Casimir bounds for a Heisenberg magnet in a field on the infinite checkerboard lattice

Site i has spin sᵢ and spin vector Sᵢ (ħ = 1), for which its name also stands. Letters name the sites of a cell, subscripts give the cell's coordinates, and H is the sum of h over all translations. Enclose the ground-state energy per cell, e₀, for
  (a) h = a₀₀·b₀₀ + a₀₀·b₁₀ + a₀₁·b₀₀ + a₀₁·b₁₀ + a₀₀·a₁₀ + b₀₀·b₀₁ − 7(a₀₀ᶻ + b₀₀ᶻ), with all spins 1
  (b) h = a₀₀·b₀₀ + a₀₀·b₁₀ + a₀₁·b₀₀ + a₀₁·b₁₀ + 2a₀₀·a₁₀ + 2b₀₀·b₀₁ − 14(a₀₀ᶻ + b₀₀ᶻ), with all spins 3/2

Bounds are rounded outwards (lower ones down, upper ones up). Percentages come from the rounded numbers as printed.

(a) Giving each term its own lowest eigenvalue, e₀ ≥ −26. Larger blocks can do better, and the addition of angular momenta solves some of them. Translates of a term count as the same term.

Two groups of sites whose spins add up to p and q have, at total spin S, a scalar product of at least [S(S+1) − p(p+1) − q(q+1)]/2. When a block's field μ equals one of its allowed values of S, S(S+1)/2 − μS is least there. Allowing single bonds to take shares of the field, write h as the sum of the left sides in
  a₀₁·b₀₀ − (b₀₀ + a₀₁)ᶻ ≥ (2 − 2·2)/2 − 1 = −2
  a₀₁·b₁₀ − (b₁₀ + a₀₁)ᶻ ≥ −2
  a₁₀·a₀₀ − (a₀₀ + a₁₀)ᶻ ≥ −2
  a₀₀·b₀₀ − 2(a₀₀ + b₀₀)ᶻ ≥ (6 − 2·2)/2 − 4 = −3
  a₀₀·b₁₀ − (a₀₀ + b₁₀)ᶻ ≥ −2
  b₀₁·b₀₀ − (b₀₀ + b₀₁)ᶻ ≥ −2
The shared terms add up: −1 − 1 − 1·2 − 1·2 − 1 = −7 for a₀₀ᶻ; −1 − 1 − 1·2 − 1 − 1·2 = −7 for b₀₀ᶻ. So e₀ ≥ −13. Allowing stars (a site with some of its neighbours) gains nothing.

Over all pairs of a group with total spin S, Σ Sᵢ·Sⱼ = [S(S+1) − Σ sᵢ(sᵢ+1)]/2. Allowing fully connected groups, write h as the sum of the left sides in
  (1/2)[b₁₀·a₀₁ + b₁₀·a₁₁ + b₁₀·b₁₁ + a₀₁·a₁₁ + a₀₁·b₁₁ + a₁₁·b₁₁ − 3(b₁₀ + a₀₁ + a₁₁ + b₁₁)ᶻ] ≥ (1/2)[(12 − 4·2)/2 − 9] = −7/2
  (1/2)[b₁₀·a₀₁ + b₁₀·a₁₁ + b₁₀·b₁₁ + a₀₁·a₁₁ + a₀₁·b₁₁ + a₁₁·b₁₁ − 4(b₁₀ + a₀₁ + a₁₁ + b₁₁)ᶻ] ≥ (1/2)[(20 − 4·2)/2 − 16] = −5
Here 1/2 + 1/2 = 1 for a₀₁·b₁₀, a₀₁·b₀₀, b₀₀·b₀₁, a₀₀·a₁₀, a₀₀·b₁₀, a₀₀·b₀₀; −(1/2)·6 − (1/2)·8 = −7 for b₀₀ᶻ, a₀₀ᶻ. So e₀ ≥ −17/2 = −8.5. Allowing bipartite blocks (two groups with every bond between them) gains nothing.

For an upper bound, take coherent spins in a plane that contains the field, with sites a to b at 330°, 30° from the field in every cell. Each bond gives its coupling times sᵢsⱼ times a cosine, and each site its field term with sᵢ times a cosine. Leaving out any zeros, ⟨h⟩ = 1/2 + 1/2 + 1/2 + 1/2 + 1 + 1 − 7·(√3/2) − 7·(√3/2) = 4 − 7√3 ≤ −8.1243.

Hence −8.5 ≤ e₀ ≤ −8.1243, a gap of 4.6% of the trial energy's depth below the spectrum's mean (at 0).

(b) Term by term, e₀ ≥ −72.

Allowing single bonds to take shares of the field, write h as the sum of the left sides in
  a₀₁·b₀₀ − (b₀₀ + a₀₁)ᶻ ≥ (2 − 2·(15/4))/2 − 1 = −15/4
  a₀₁·b₁₀ − 2(b₁₀ + a₀₁)ᶻ ≥ (6 − 2·(15/4))/2 − 4 = −19/4
  2[a₁₀·a₀₀ − 2(a₀₀ + a₁₀)ᶻ] ≥ 2[(6 − 2·(15/4))/2 − 4] = −19/2
  a₀₀·b₀₀ − 2(a₀₀ + b₀₀)ᶻ ≥ −19/4
  a₀₀·b₁₀ − (a₀₀ + b₁₀)ᶻ ≥ −15/4
  2[b₀₁·b₀₀ − 2(b₀₀ + b₀₁)ᶻ] ≥ −19/2
Here −1 − 1·2 − 2·4 − 1·2 − 1 = −14 for a₀₀ᶻ; −1 − 1·2 − 1·2 − 1 − 2·4 = −14 for b₀₀ᶻ. So e₀ ≥ −36.

If the spins of two groups of sites add up to p ≥ q, the scalar product of their spin vectors is at least −q(p + 1). Allowing stars, write h as the sum of the left sides in
  (5/6)[a₀₁·b₀₀ − 2(b₀₀ + a₀₁)ᶻ] ≥ (5/6)[(6 − 2·(15/4))/2 − 4] = −95/24
  (5/6)[a₀₁·b₁₀ − 2(b₁₀ + a₀₁)ᶻ] ≥ −95/24
  (11/6)[a₁₀·a₀₀ − 2(a₀₀ + a₁₀)ᶻ] ≥ (11/6)[(6 − 2·(15/4))/2 − 4] = −209/24
  (5/6)[a₀₀·b₀₀ − 2(a₀₀ + b₀₀)ᶻ] ≥ −95/24
  (5/6)[a₀₀·b₁₀ − 2(a₀₀ + b₁₀)ᶻ] ≥ −95/24
  (11/6)[b₀₁·b₀₀ − 2(b₀₀ + b₀₁)ᶻ] ≥ −209/24
  (1/12)a₁₁·(b₁₀ + b₂₀ + a₀₁ + b₁₁ + a₂₁ + b₂₁) ≥ −(1/12)·(3/2)·10 = −5/4
  (1/12)b₁₁·(b₁₀ + a₀₁ + a₁₁ + a₀₂ + a₁₂ + b₁₂) ≥ −5/4
Here 5/6 + 1/12 + 1/12 = 1 for a₀₁·b₀₀, a₀₁·b₁₀, a₀₀·b₀₀, a₀₀·b₁₀; −(5/6)·2 − (5/6)·2 − (11/6)·4 − (5/6)·2 − (5/6)·2 = −14 for a₀₀ᶻ; −(5/6)·2 − (5/6)·2 − (5/6)·2 − (5/6)·2 − (11/6)·4 = −14 for b₀₀ᶻ; 11/6 + (1/12)·2 = 2 for a₀₀·a₁₀, b₀₀·b₀₁. So e₀ ≥ −143/4 = −35.75.

Allowing fully connected groups, write h as the sum of the left sides in
  a₁₀·a₀₀ − 2(a₀₀ + a₁₀)ᶻ ≥ −19/4
  b₀₁·b₀₀ − 2(b₀₀ + b₀₁)ᶻ ≥ −19/4
  b₁₀·a₀₁ + b₁₀·a₁₁ + b₁₀·b₁₁ + a₀₁·a₁₁ + a₀₁·b₁₁ + a₁₁·b₁₁ − 5(b₁₀ + a₀₁ + a₁₁ + b₁₁)ᶻ ≥ (30 − 4·(15/4))/2 − 25 = −35/2
Here 1 + 1 = 2 for a₀₀·a₁₀, b₀₀·b₀₁; −1·4 − 1·10 = −14 for a₀₀ᶻ, b₀₀ᶻ. So e₀ ≥ −27. Allowing bipartite blocks gains nothing.

For an upper bound, take the state, repeated under the translations (x, y) with x + y even, with
  b₂₁ and a₁₁ + b₂₂ (spin 3) coupled to spin 7/2 up, with scalar product 0 and ⟨a₁₁ᶻ⟩ = ⟨b₂₂ᶻ⟩ = 4/3, ⟨b₂₁ᶻ⟩ = 5/6
  a₀₁ᶻ = 3/2
In a group of sites at its largest spin p, Sᵢ acts as sᵢ/p times the group's spin, and an inner bond gives sᵢsⱼ. The moments follow from a rule: if spins p and q are coupled to total spin S with Sᶻ = S, the first has the mean z component [S(S+1) + p(p+1) − q(q+1)]/(2S + 2). A bond between separate factors of the state gives ⟨Sᵢᶻ⟩⟨Sⱼᶻ⟩. Two cells give e₀ ≤ [(4/3)·(4/3) + (4/3)·(3/2) + (4/3)·(4/3) + 2·(4/3)·(3/2) + 2·(4/3)·(5/6) + (3/2)·(5/6) + (3/2)·(4/3) + (5/6)·(4/3) + (5/6)·(3/2) + 2·(3/2)·(4/3) − 14·5]/2 = −875/36 ≤ −24.3055.

Hence −27 ≤ e₀ ≤ −24.3055, a gap of 11% of the trial energy's depth below the spectrum's mean (at 0).